A spin-5 Bose gas with collision energies 0, 4, 7, 8, 8, 8: bounds for all particle numbers

N bosons of spin f = 5 share one spatial mode, so each has 11 states. With n_F the number of pairs of total spin F = 0, 2, 4, 6, 8, 10,
H = 4 n₂ + 7 n₄ + 8 n₆ + 8 n₈ + 8 n₁₀.
Bound the ground-state energy E_N for every N, and the energy per pair e = lim 2E_N/N².

Bounds are rounded outwards (lower ones down, upper ones up), and the certificate's constant and x_F terms down. Gaps and percentages come from the printed numbers.

The energy per pair is linear in the fractions x_F of pairs with each F, and any condensate bounds it from above. In one Zeeman state the x_F are squared Clebsch–Gordan coefficients, and the energies are about 8 for |5⟩, 8 for |4⟩, 8 for |3⟩, 7.755 for |2⟩, 7.161 for |1⟩ and 6.681 for |0⟩. The lowest has x = (1/11, 50/429, 18/143, 80/561, 490/2717, 15876/46189). Among all superpositions of two Zeeman states, the following have the two lowest interior minima. The state √p |5⟩ + √(1 − p) |−5⟩ has 8 p² + 8 (1 − p)² + (1200/143) p(1 − p), which is 872/143 ≤ 6.0980 at p = 1/2. The state √p |1⟩ + √(1 − p) |−1⟩ has (1024/143) p² + (1024/143) (1 − p)² + (1624/143) p(1 − p), which is 918/143 ≤ 6.4196 at p = 1/2. A search over all 11 amplitudes finds nothing below the best of these, so e ≤ 6.0980, with x ≈ (0.091, 0.262, 0.126, 0.020, 0.001, 0.500).

For k = 1, …, 10, the rank-k multipole's square, N + 2 Σ R_k(F) n_F with the 6j symbol R_k(F) = 11{5 5 F; 5 5 k}, isn't negative. So G_k = Σ R_k(F) x_F ≥ −1/(N − 1), which tends to 0. Minimizing over the x_F under such conditions bounds e from below. Start from e ≥ 0 at x₀ = 1, and each time impose the violated one that gains most. Only the closest runners-up are named, and bounds come from the unrounded minima.
1. G₃ = (−2730 x₀ − 1232 x₂ + 805 x₄ + 1036 x₆ − 924 x₈ + 900 x₁₀)/2730 is −1 there. Imposing G₃ ≥ 0 gives e ≥ 5.4059, at x₀ = 23/101 and x₄ = 78/101. In its place, G₁ (which was −1.0) would give 4.3636, G₉ (which was −1.0) would give 3.5862 and G₅ (which was −1.0) would give 3.5056.
2. G₁ = (−30 x₀ − 27 x₂ − 20 x₄ − 9 x₆ + 6 x₈ + 25 x₁₀)/30 is −0.743 there. Imposing G₁ ≥ 0 gives e ≥ 5.8102, at x₀ = 61/253, x₄ = 6/23 and x₁₀ = 126/253. In its place, G₇ (which was −0.54) would give 5.8064, G₄ (which was −0.13) would give 5.5022 and G₅ (which was −0.030) would give 5.4563.
3. G₉ = (−16796 x₀ + 1938 x₂ + 7752 x₄ + 2109 x₆ + 134 x₈ + x₁₀)/16796 is −0.121 there. Imposing G₉ ≥ 0 gives e ≥ 6.0745, at x₀ ≈ 0.097, x₂ ≈ 0.250, x₄ ≈ 0.148 and x₁₀ ≈ 0.505. In its place, G₅ (which was −0.15) would give 6.0654.
4. G₇ = (−6630 x₀ + 3366 x₂ − 2720 x₄ + 2439 x₆ + 1089 x₈ + 25 x₁₀)/6630 is −0.029 there. Imposing G₇ ≥ 0 gives e ≥ 6.0949, at x₀ ≈ 0.091, x₂ ≈ 0.263, x₄ ≈ 0.126, x₆ ≈ 0.019 and x₁₀ ≈ 0.501.
All 10 now hold. As Σ x_F = 1,
4 x₂ + 7 x₄ + 8 x₆ + 8 x₈ + 8 x₁₀ ≥ 6.09487 + 4.5936 G₃ + 0.46561 G₁ + 0.32788 G₉ + 0.70778 G₇ + 3.24789 x₈,
so for every N, 6.09487 N(N − 1) − 6.09487 N ≤ 2E_N ≤ (872/143) N(N − 1). This certificate is rounded. The unrounded one, which isn't printed, proves the stronger 6.0949.

Unrounded, the best condensate has, for k ≤ 8, G₁ = 0, G₂ ≈ 0.58, G₃ = 0, G₄ ≈ 0.15, G₅ = 0, G₆ ≈ 0.017, G₇ = 0, G₈ ≈ 0.00060. With its energy rounded up to 6.0980, the excess of 0.00313 over 6.09487 comes from the certificate's terms (multiplier times value in the unrounded state), led by 3.24789·0.000920 for x₈ (95%). The other 5% is rounding.

Any q of the bosons have at least the q-particle ground energy, so that energy per pair also bounds e. It can be taken for the plain H, or after subtracting the best multiples of the G_k.
q | levels | e ≥, plain | e ≥, with G_k | gap | time
2 | 6 | 0.0000 | 6.0949 | 0.23% | 1 ms
3 | 18 | 4.3500 | 6.0949 | 0.23% | 0.2 s
4 | 55 | 4.3500 | 6.0950 | 0.22% | 0.4 s
6 | 338 | 5.1384 | 6.0964 | 0.12% | 2 s
Gaps are shares of 491/66 − 6.0980, the gain over the mean pair energy. So 6.0964 ≤ e ≤ 6.0980, with the lower bound from the row q = 6, whose own certificate isn't printed. With the energy capped at that upper bound, the linear program proves that the optimal condensate has 0.090 ≤ x₀ and a spin per boson, √(30 G₁), of at most 0.21.

At finite N, the bounds on E_N are:
N | ≥ (same certificate) | ≥ (linear program at this N) | ≤ (diagonalization) | ≤ (condensate)
5 | 45.7 | 45.7 | 51.4 | 61.0
6 | 73.1 | 73.1 | 77.1 | 91.5
8 | 146.2 | 146.2 | 152.4 | 170.8
9 | 191.9 | 191.9 | 201.5 | 219.6
12 | 365.6 | 365.6 | 375.9 | 402.5